Is the CCSD density matrix that of any state? NClO with Cl–O at 1.8 Å, (6e, 6o)

The model geometry is Cs, with these bond lengths in Å: N–Cl 1.46; Cl–O 1.49. Angle: O–Cl–N 125°. From there Cl–O is set to 1.8 Å, the pieces moving rigidly. H is the Coulomb Hamiltonian of 6 electrons in the 6 natural orbitals of a ¹A′ CASSCF/cc-pVDZ solution, with 13 inner orbitals (11 a′, 2 a″) kept full. This finite model is defined by its integrals in double precision, and its lower bounds say nothing about the continuum.

Orbitals (Cs labels; main atomic weights):
1 (a′): σ(N–Cl); N 2p 45%, Cl 3p 44%
2 (a′): nonbonding; N 2p 51%, O 2p 43%
3 (a″): nonbonding π; O 2p 58%, N 2p 40%
4 (a″): π*(N–Cl, Cl–O); N 2p 47%, O 2p 38%
5 (a′): σ*(Cl–O); O 2p 34%, N 2p 32%, Cl 3p 29%
6 (a′): σ*(N–Cl); Cl 3p 41%, N 2p 33%

The determinant Φ with occupations |222000⟩ lies at −588.3540 hartree. E is H's lowest singlet eigenvalue, in millihartree (mEh) from there, and −E will be called the correlation energy. Which positivity conditions do the CCSD moments break, and does that take the CCSD energy below E?

Energy bounds are rounded outwards (lower ones down, upper ones up), and the Hartree–Fock, MP2, CCSD and CCSD(T) energies towards E. The bounds' gaps, and the percentages that follow, come from the printed numbers.

⟨H⟩ is linear in the one- and two-electron density matrices (the moments), so its minimum under conditions that every state obeys is a lower bound, here certified in interval arithmetic. The minimizing moments are called the optimum. With annihilators a, occupations n = a†a and their total N, ⟨B†B⟩ ≥ 0 for any linear combination B of monomials aa (D), a†a† (Q) or a†a (G). For aaa (T1) or a†aa (T2), the three-electron terms cancel in ⟨B†B + BB†⟩ ≥ 0. The moments are spin-invariant, and obey the sum rules ⟨X(N − 6)⟩ = ⟨XS_z⟩ = 0 for X = 1 or a†a.

Full CI (95 ¹A′ functions) gives a state Ψ with the leading weights |222000⟩ 0.718, |220200⟩ 0.149, |211110⟩ 0.050, |202020⟩ 0.036, |200220⟩ 0.026, |022002⟩ 0.0045. Ψ proves E ≤ −256.50 and is numerically exact, so a lower bound's gap to that is its own slack. MP2, CCSD (iterated from the CISD amplitudes) and CCSD(T) are floating-point values for the same H, on the restricted Hartree–Fock solution that Φ relaxes to. Its HOMO–LUMO gap is 0.45 hartree. In mEh from Φ, it lies at −87.81, MP2 at −128.21, CCSD at −245.28 and CCSD(T) at −288.82. Counted from Hartree–Fock, as is usual, the correlation energy would be only 168.69 mEh, and the shares of −E below would be 1.5 times as large.

The CCSD moments are symmetrized matrix elements between its left (Λ) and right states. They obey the sum rules and give its energy, but since the two states differ, squares need not be positive. Like the optima, they are uncertified. In this selection, n with no arrow counts both spins, and S is an orbital's spin.
rounded mean of | Ψ | CCSD | DQG+T1+T2 | DQG
n₁ | 1.978 | 1.978 | 1.977 | 1.973
n₂ | 1.810 | 1.844 | 1.803 | 1.801
n₃ | 1.582 | 1.839 | 1.591 | 1.619
n₄ | 0.421 | 0.172 | 0.411 | 0.387
n₅ | 0.188 | 0.145 | 0.195 | 0.193
n₆ | 0.022 | 0.022 | 0.023 | 0.027
a†₄↑a†₄↓a₃↓a₃↑ | −0.362 | −0.226 | −0.358 | −0.364
a†₅↑a†₅↓a₂↓a₂↑ | −0.226 | −0.176 | −0.231 | −0.232
a†₆↑a†₆↓a₁↓a₁↑ | −0.081 | −0.079 | −0.082 | −0.092
S₂·S₃ | −0.035 | −0.067 | −0.037 | −0.037
S₂·S₅ | −0.015 | −0.037 | −0.015 | −0.037

An eigenvalue is the least value of a condition's mean square over B with coefficients of norm 1. For the CCSD moments:
condition | eigenvalue | its operator B
D | −0.042 | 0.65 a₄↑a₂↑ + 0.63 a₅↑a₃↑ + 0.40 a₅↑a₄↑ − 0.12 a₃↑a₂↑ + …
Q | −0.042 | 0.65 a†₃↑a†₅↑ + 0.63 a†₂↑a†₄↑ − 0.40 a†₂↑a†₃↑ + 0.12 a†₄↑a†₅↑ + …
G | −0.083 | 0.52 a†₃↑a₄↑ + 0.52 a†₃↓a₄↓ − 0.44 a†₂↑a₅↑ − 0.44 a†₂↓a₅↓ + 0.14 n₄↑ + …
T1 | −0.070 | 0.56 a₄↓a₄↑a₂↑ + 0.51 a₅↑a₄↑a₃↓ + 0.43 a₅↑a₃↓a₃↑ − 0.35 a₅↑a₄↓a₃↑ − 0.20 a₄↓a₃↑a₂↑ + …
T2 | −0.13 | 0.47 a†₂↓a₅↓a₃↑ + 0.36 a†₂↑a₅↑a₃↑ − 0.35 a†₃↓a₄↓a₃↑ − 0.34 n₄↑a₃↑ + 0.25 n₃↑a₄↑ + …

CCSD violates D, for example on orbitals 2 [nonbonding], 3 [nonbonding π], 4 [π*(N–Cl, Cl–O)] and 5 [σ*(Cl–O)]. Take B₁ = a₄↑a₂↑ and B₂ = a₅↑a₃↑.
rounded mean of | Ψ | CCSD
B₁†B₁ = n₂↑n₄↑ | 0.169 | 0.063
B₂†B₂ = n₃↑n₅↑ | 0.054 | 0.055
B₁†B₂ = a†₂↑a†₄↑a₅↑a₃↑ | −0.072 | −0.084
In the last column the cross term's size exceeds the Cauchy–Schwarz limit √(0.063×0.055) = 0.059. For B = B₁ + B₂, ⟨B†B⟩ = 0.063 + 0.055 − 2×0.084 = −0.050, against 0.079 in Ψ.

CCSD violates Q, for example on orbitals 2 [nonbonding], 3 [nonbonding π], 4 [π*(N–Cl, Cl–O)] and 5 [σ*(Cl–O)]. Take B₁ = a†₃↑a†₅↑ and B₂ = a†₂↑a†₄↑.
rounded mean of | Ψ | CCSD
B₁†B₁ = (1−n₃↑)(1−n₅↑) = 1 − n₃↑ − n₅↑ + n₃↑n₅↑ | 0.169 | 0.063
B₂†B₂ = (1−n₂↑)(1−n₄↑) = 1 − n₂↑ − n₄↑ + n₂↑n₄↑ | 0.054 | 0.055
B₁†B₂ = a₅↑a₃↑a†₂↑a†₄↑ = a†₂↑a†₄↑a₅↑a₃↑ | −0.072 | −0.084
In the last column the cross term's size exceeds the Cauchy–Schwarz limit √(0.063×0.055) = 0.059. For B = B₁ + B₂, ⟨B†B⟩ = 0.063 + 0.055 − 2×0.084 = −0.050, against 0.079 in Ψ.

CCSD violates G, for example on orbitals 2 [nonbonding], 3 [nonbonding π], 4 [π*(N–Cl, Cl–O)] and 5 [σ*(Cl–O)]. Take B₁ = a†₃↑a₂↓ and B₂ = a†₄↑a₅↓.
rounded mean of | Ψ | CCSD
B₁†B₁ = n₂↓(1−n₃↑) = n₂↓ − n₂↓n₃↑ | 0.155 | 0.032
B₂†B₂ = (1−n₄↑)n₅↓ = n₅↓ − n₄↑n₅↓ | 0.040 | 0.024
B₁†B₂ = a†₂↓a₃↑a†₄↑a₅↓ = a†₂↓a†₄↑a₅↓a₃↑ | −0.016 | −0.051
In the last column the cross term's size exceeds the Cauchy–Schwarz limit √(0.032×0.024) = 0.028. For B = B₁ + B₂, ⟨B†B⟩ = 0.032 + 0.024 − 2×0.051 = −0.046, against 0.163 in Ψ.

CCSD violates T1, for example on orbitals 2 [nonbonding], 3 [nonbonding π], 4 [π*(N–Cl, Cl–O)] and 5 [σ*(Cl–O)]. Take B₁ = a₄↑a₂↓a₂↑ and B₂ = a₅↓a₃↑a₂↑ (braces are anticommutators).
rounded mean of | Ψ | CCSD
{B₁†, B₁} = n₂↑n₂↓n₄↑ + (1−n₂↑)(1−n₂↓)(1−n₄↑) = 1 − n₂↑ − n₂↓ − n₄↑ + n₂↑n₂↓ + n₂↑n₄↑ + n₂↓n₄↑ | 0.189 | 0.048
{B₂†, B₂} = n₂↑n₃↑n₅↓ + (1−n₂↑)(1−n₃↑)(1−n₅↓) | 0.005 | 0.002
{B₁†, B₂} = [n₂↑ + (1−n₂↑)]a†₂↓a†₄↑a₅↓a₃↑ = a†₂↓a†₄↑a₅↓a₃↑ | −0.016 | −0.051
In the last column the cross term's size exceeds the Cauchy–Schwarz limit √(0.048×0.002) = 0.010. For B = B₁ + B₂, ⟨B†B + BB†⟩ = 0.048 + 0.002 − 2×0.051 = −0.052, against 0.162 in Ψ.

CCSD violates T2, for example on orbitals 2 [nonbonding], 3 [nonbonding π], 4 [π*(N–Cl, Cl–O)] and 5 [σ*(Cl–O)]. Take B₁ = a†₂↓a₅↑a₃↑ and B₂ = a†₅↓a₅↑a₄↑.
rounded mean of | Ψ | CCSD
{B₁†, B₁} = (1−n₂↓)n₃↑n₅↑ + n₂↓(1−n₃↑)(1−n₅↑) = n₂↓ − n₂↓n₃↑ − n₂↓n₅↑ + n₃↑n₅↑ | 0.189 | 0.048
{B₂†, B₂} = n₄↑n₅↑(1−n₅↓) + (1−n₄↑)(1−n₅↑)n₅↓ | 0.005 | 0.002
{B₁†, B₂} = [n₅↑ + (1−n₅↑)]a†₃↑a†₅↓a₄↑a₂↓ = a†₃↑a†₅↓a₄↑a₂↓ | −0.016 | −0.051
In the last column the cross term's size exceeds the Cauchy–Schwarz limit √(0.048×0.002) = 0.010. For B = B₁ + B₂, ⟨B†B + BB†⟩ = 0.048 + 0.002 − 2×0.051 = −0.052, against 0.162 in Ψ.

The lower bounds L are:
conditions | L | gap over −E | seconds
DQ | −1221.91 | 376% | 0.04
DQG | −271.04 | 5.7% | 0.08
DQG+T1 | −262.87 | 2.5% | 0.1
DQG+T1+T2 | −258.83 | 0.91% | 0.8
Each comes with an identity ⟨H⟩ − L = a sum of squares, which holds for any moments that obey the sum rules. Split by condition, the certificates found give, in mEh:
certificate | moments | D | Q | G | T1 | T2 | rounding | ⟨H⟩ − L
DQ | Ψ | 480.74 | 484.66 | – | – | – | 0.01 | 965.41
DQ | CCSD | 499.31 | 477.31 | – | – | – | 0.01 | 976.63
DQG | Ψ | 1.64 | 1.44 | 11.45 | – | – | 0.01 | 14.54
DQG | CCSD | 0.79 | 1.08 | 23.89 | – | – | 0.00 | 25.76
DQG+T1 | Ψ | 0.29 | 1.68 | 3.03 | 1.35 | – | 0.02 | 6.37
DQG+T1 | CCSD | −0.67 | 1.88 | 16.90 | −0.53 | – | 0.01 | 17.59
DQG+T1+T2 | Ψ | 0.00 | 0.02 | 0.74 | 0.03 | 1.54 | 0.00 | 2.33
DQG+T1+T2 | CCSD | 0.00 | 0.07 | 5.45 | 0.71 | 7.32 | 0.00 | 13.55

CCSD is at least 11.22 mEh above E (about 4.4% of −E), although no state has its moments. DQG already shows that CCSD(T) is below E, and DQG+T1+T2 puts it at least 29.99 mEh below (about 12% of −E). MP2 is at least 128.29 mEh above E (about 50% of −E).